Shooting with a truncated series for a Coulomb-plus-quadratic potential in two dimensions

(a) A particle in two dimensions has H = −∇² + V with V = r²/2 − 4/r (ħ²/2m = 1). E₀ is its lowest energy. Enclose E₀ with a few terms of a Taylor series.
(b) E₀ is its lowest energy with angular momentum ℓ = 1. The rest is as in (a).
(c) E₀ is its lowest energy with angular momentum ℓ = 2. The rest is as in (a).

(a) The ground state has no node, so work among radial states. Here ∇²ψ = ψ″ + ψ′/r, with weight r.

Solve (H − E)Pφ = 0 by a series P = Σcₙrⁿ with c₀ = 1, and cut it off, leaving (H − E)Pφ = Rφ. If P > 0 and R ≥ 0, Barta's inequality gives E₀ ≥ E. If R ≤ 0 up to a first zero of P, then Pφ cut off there is a trial state, and E₀ ≤ E.

With E = −16 and φ = e^(−4r), n²cₙ = (8n − 8)cₙ₋₁ + (1/2)cₙ₋₄. So c₁ = 0 and c₂ = 0/4 = 0. Stopping there,
  P = 1 > 0
  R = r²/2 ≥ 0
so E₀ ≥ −16.

With E = −159/10 and φ = e^(−7r/2), n²cₙ = (7n − 15/2)cₙ₋₁ + (73/20)cₙ₋₂ + (1/2)cₙ₋₄. So c₁ = (−1/2) = −1/2, c₂ = (−13/4 + 73/20)/4 = 1/10 and c₃ = (27/20 − 73/40)/9 = −19/360. Stopping there,
  P(3) = 1 − 3/2 + 9/10 − 57/40 < 0
  −R = 19r⁵/720 − r⁴/20 + 3187r³/7200 + 781r²/3600 = (19/720)r³(r − 18/19)² + 57313r³/136800 + 781r²/3600 ≥ 0 up to r = 3
so E₀ ≤ −159/10 = −15.9.

So −16.000 ≤ E₀ ≤ −15.900, a gap of 0.62% of the kinetic energy (16.1). Numerically (uncertified) E₀ ≈ −15.9534. On the same scale the lower bound misses it by 0.29%, and the upper by 0.33%.

(b) Writing ψ = re^(iθ)f(r) makes f a radial function in 4 dimensions, with ∇²f = f″ + 3f′/r and weight r³.

With E = −3/2 and φ = e^(−2r), n(n + 2)cₙ = (4n − 2)cₙ₋₁ − (5/2)cₙ₋₂ + (1/2)cₙ₋₄. So c₁ = 2/3 and c₂ = (4 − 5/2)/8 = 3/16. Stopping there,
  P = 3r²/16 + 2r/3 + 1 > 0
  R = 3r⁴/32 + r³/3 + r²/32 + 5r/24 ≥ 0
so E₀ ≥ −3/2 = −1.5.

With E = −3/5 and φ = e^(−2r), n(n + 2)cₙ = (4n − 2)cₙ₋₁ − (17/5)cₙ₋₂ + (1/2)cₙ₋₄. So c₁ = 2/3, c₂ = (4 − 17/5)/8 = 3/40 and c₃ = (3/4 − 34/15)/15 = −91/900. Stopping there,
  P(5) = 1 + 10/3 + 15/8 − 455/36 < 0
  −R = 91r⁵/1800 − 3r⁴/80 − 3047r³/4500 + 2107r²/1800 = r²(r − 5/2)²(91r/1800 + 11/72) + (1/16)r²(r − 11/6)² + r²(9/1600 − r/36000) ≥ 0 up to r = 5
so E₀ ≤ −3/5 = −0.6.

So −1.50 ≤ E₀ ≤ −0.60, a gap of 30% of the kinetic energy (3.02). Numerically (uncertified) E₀ ≈ −0.858. On the same scale the lower bound misses it by 21%, and the upper by 8.5%.

(c) Writing ψ = r²e^(2iθ)f(r) makes f a radial function in 6 dimensions, with ∇²f = f″ + 5f′/r and weight r⁵.

With E = 1 and φ = e^(−2r), n(n + 4)cₙ = (4n + 2)cₙ₋₁ − 5cₙ₋₂ + (1/2)cₙ₋₄. So c₁ = 6/5 and c₂ = (12 − 5)/12 = 7/12. Stopping there,
  P = 7r²/12 + 6r/5 + 1 > 0
  R = 7r⁴/24 + 3r³/5 − 29r²/12 + 13r/6 = (7/24)r²(r − 1)² + (325/384)r(r − 8/5)² + 647r³/1920 ≥ 0
so E₀ ≥ 1.

With E = 9/4 and φ = e^(−2r), n(n + 4)cₙ = (4n + 2)cₙ₋₁ − (25/4)cₙ₋₂ + (1/2)cₙ₋₄. So c₁ = 6/5, c₂ = (12 − 25/4)/12 = 23/48, c₃ = (161/24 − 15/2)/21 = −19/504 and c₄ = (−19/28 − 575/192 + 1/2)/32 = −4265/43008. Stopping there,
  P(4) = 1 + 24/5 + 23/3 − 152/63 − 4265/168 < 0
  −R = 4265r⁶/86016 + 19r⁵/1008 − 147841r⁴/172032 + 62027r³/46080 = r³(r − 2)²(4265r/86016 + 5947/64512) + (1/8)r³(r − 11/4)² + r³(3443/107520 − 109r/73728) ≥ 0 up to r = 4
so E₀ ≤ 9/4 = 2.25.

So 1.00 ≤ E₀ ≤ 2.25, a gap of 43% of the kinetic energy (2.91). Numerically (uncertified) E₀ ≈ 1.800. On the same scale the lower bound misses it by 27%, and the upper by 15%.